Local energies for the quantum dimer model on a graph of eight sites and 13 bonds

The bonds ⟨ij⟩ are 1–2, 1–3, 2–3, 2–4, 3–4, 3–5, 4–5, 4–6, 5–6, 5–7, 5–8, 6–8, 7–8. The states are the coverings of all sites by disjoint bonds. Each way of re-pairing two dimers has amplitude −t, and adds v to the energy of the covering that allows it. Enclose the lowest eigenvalue E₀ for
  (a) t = 3; v = 2
  (b) t = 1; v = −1
  (c) t = 3; v = 1

Bounds are rounded outwards (lower ones down, upper ones up). Percentages come from the rounded numbers as printed.

(a) No off-diagonal element is positive, so by Perron–Frobenius some ground state is nonnegative and has every symmetry. The amplitudes are ψ₁ on [1–2 3–4 5–6 7–8], ψ₂ on [1–2 3–4 5–7 6–8], ψ₃ on [1–2 3–5 4–6 7–8], ψ₄ on [1–3 2–4 5–6 7–8], ψ₅ on [1–3 2–4 5–7 6–8]. On the amplitudes, H acts as
  (Hψ)₁ = 6ψ₁ − 3ψ₂ − 3ψ₃ − 3ψ₄
  (Hψ)₂ = −3ψ₁ + 4ψ₂ − 3ψ₅
  (Hψ)₃ = −3ψ₁ + 2ψ₃
  (Hψ)₄ = −3ψ₁ + 4ψ₄ − 3ψ₅
  (Hψ)₅ = −3ψ₂ − 3ψ₄ + 4ψ₅
The row sums are −3, −2, −1, −2, −2, so E₀ ≥ −3 (Gershgorin).

For any positive ψ, the lowest level is a weighted average of the entry-by-entry ratios Hψ/ψ, as the overlap of ψ with that nonnegative ground state shows. So the least ratio is a lower bound (Barta), while ⟨H⟩ is an upper bound. ψ = (4, 4, 3, 4, 4) gives Hψ = (−9, −8, −6, −8, −8), with ratios −2.25, −2, −2, −2, −2. The least gives E₀ ≥ −9/4 = −2.25, and ⟨H⟩ = (−36 − 32 − 18 − 32 − 32)/(16 + 16 + 9 + 16 + 16) = −150/73 ≤ −2.0547.

ψ = (20, 19, 15, 19, 19) gives Hψ = (−39, −41, −30, −41, −38), with ratios of about −1.95, −2.16, −2, −2.16, −2. The least gives E₀ ≥ −41/19 ≥ −2.1579, and ⟨H⟩ = (−780 − 779 − 450 − 779 − 722)/(400 + 361 + 225 + 361 + 361) = −1755/854 ≤ −2.0550.

ψ = (90, 87, 67, 87, 86) gives Hψ = (−183, −180, −136, −180, −178), with ratios of about −2.03, −2.07, −2.03, −2.07, −2.07. The least gives E₀ ≥ −89/43 ≥ −2.0698, and ⟨H⟩ = (−16470 − 15660 − 9112 − 15660 − 15308)/(8100 + 7569 + 4489 + 7569 + 7396) ≤ −2.0559.

Hence −2.0698 ≤ E₀ ≤ −2.0559, a gap of 0.34% of the trial energy's depth below the best unsymmetrized configuration (at 2). Numerically (uncertified) E₀ ≈ −2.0560, so the lower bound has over 99% of the slack.

(b) Now
  (Hψ)₁ = −3ψ₁ − ψ₂ − ψ₃ − ψ₄
  (Hψ)₂ = −ψ₁ − 2ψ₂ − ψ₅
  (Hψ)₃ = −ψ₁ − ψ₃
  (Hψ)₄ = −ψ₁ − 2ψ₄ − ψ₅
  (Hψ)₅ = −ψ₂ − ψ₄ − 2ψ₅
The row sums are −6, −4, −2, −4, −4, so E₀ ≥ −6.

ψ = (3, 2, 1, 2, 2) gives Hψ = (−14, −9, −4, −9, −8), with ratios of about −4.67, −4.5, −4, −4.5, −4. The least gives E₀ ≥ −14/3 ≥ −4.6667, and ⟨H⟩ = (−42 − 18 − 4 − 18 − 16)/(9 + 4 + 1 + 4 + 4) = −49/11 ≤ −4.4545.

ψ = (10, 6, 3, 6, 5) gives Hψ = (−45, −27, −13, −27, −22), with ratios of about −4.5, −4.5, −4.33, −4.5, −4.4. The least gives E₀ ≥ −9/2 = −4.5, and ⟨H⟩ = (−450 − 162 − 39 − 162 − 110)/(100 + 36 + 9 + 36 + 25) = −923/206 ≤ −4.4805.

ψ = (87, 52, 25, 52, 42) gives Hψ = (−390, −233, −112, −233, −188), with ratios of about −4.48, −4.48, −4.48, −4.48, −4.48. The least gives E₀ ≥ −130/29 ≥ −4.4828, and ⟨H⟩ = (−33930 − 12116 − 2800 − 12116 − 7896)/(7569 + 2704 + 625 + 2704 + 1764) ≤ −4.4811.

Hence −4.4828 ≤ E₀ ≤ −4.4811, a gap of 0.11% of the trial energy's depth below the best unsymmetrized configuration (at −3). Numerically E₀ ≈ −4.48119, so the lower bound has 95% of the slack.

(c) Now
  (Hψ)₁ = 3ψ₁ − 3ψ₂ − 3ψ₃ − 3ψ₄
  (Hψ)₂ = −3ψ₁ + 2ψ₂ − 3ψ₅
  (Hψ)₃ = −3ψ₁ + ψ₃
  (Hψ)₄ = −3ψ₁ + 2ψ₄ − 3ψ₅
  (Hψ)₅ = −3ψ₂ − 3ψ₄ + 2ψ₅
The row sums are −6, −4, −2, −4, −4, so E₀ ≥ −6.

ψ = (6, 5, 4, 5, 5) gives Hψ = (−24, −23, −14, −23, −20), with ratios −4, −4.6, −3.5, −4.6, −4. The least gives E₀ ≥ −23/5 = −4.6, and ⟨H⟩ = (−144 − 115 − 56 − 115 − 100)/(36 + 25 + 16 + 25 + 25) = −530/127 ≤ −4.1732.

ψ = (12, 11, 7, 11, 11) gives Hψ = (−51, −47, −29, −47, −44), with ratios of about −4.25, −4.27, −4.14, −4.27, −4. The least gives E₀ ≥ −47/11 ≥ −4.2728, and ⟨H⟩ = (−612 − 517 − 203 − 517 − 484)/(144 + 121 + 49 + 121 + 121) = −2333/556 ≤ −4.1960.

ψ = (67, 61, 39, 61, 59) gives Hψ = (−282, −256, −162, −256, −248), with ratios of about −4.21, −4.20, −4.15, −4.20, −4.20. The least gives E₀ ≥ −282/67 ≥ −4.2090, and ⟨H⟩ = (−18894 − 15616 − 6318 − 15616 − 14632)/(4489 + 3721 + 1521 + 3721 + 3481) ≤ −4.1974.

Hence −4.2090 ≤ E₀ ≤ −4.1974, a gap of 0.22% of the trial energy's depth below the best unsymmetrized configuration (at 1). Numerically E₀ ≈ −4.1975, so the lower bound has over 99% of the slack.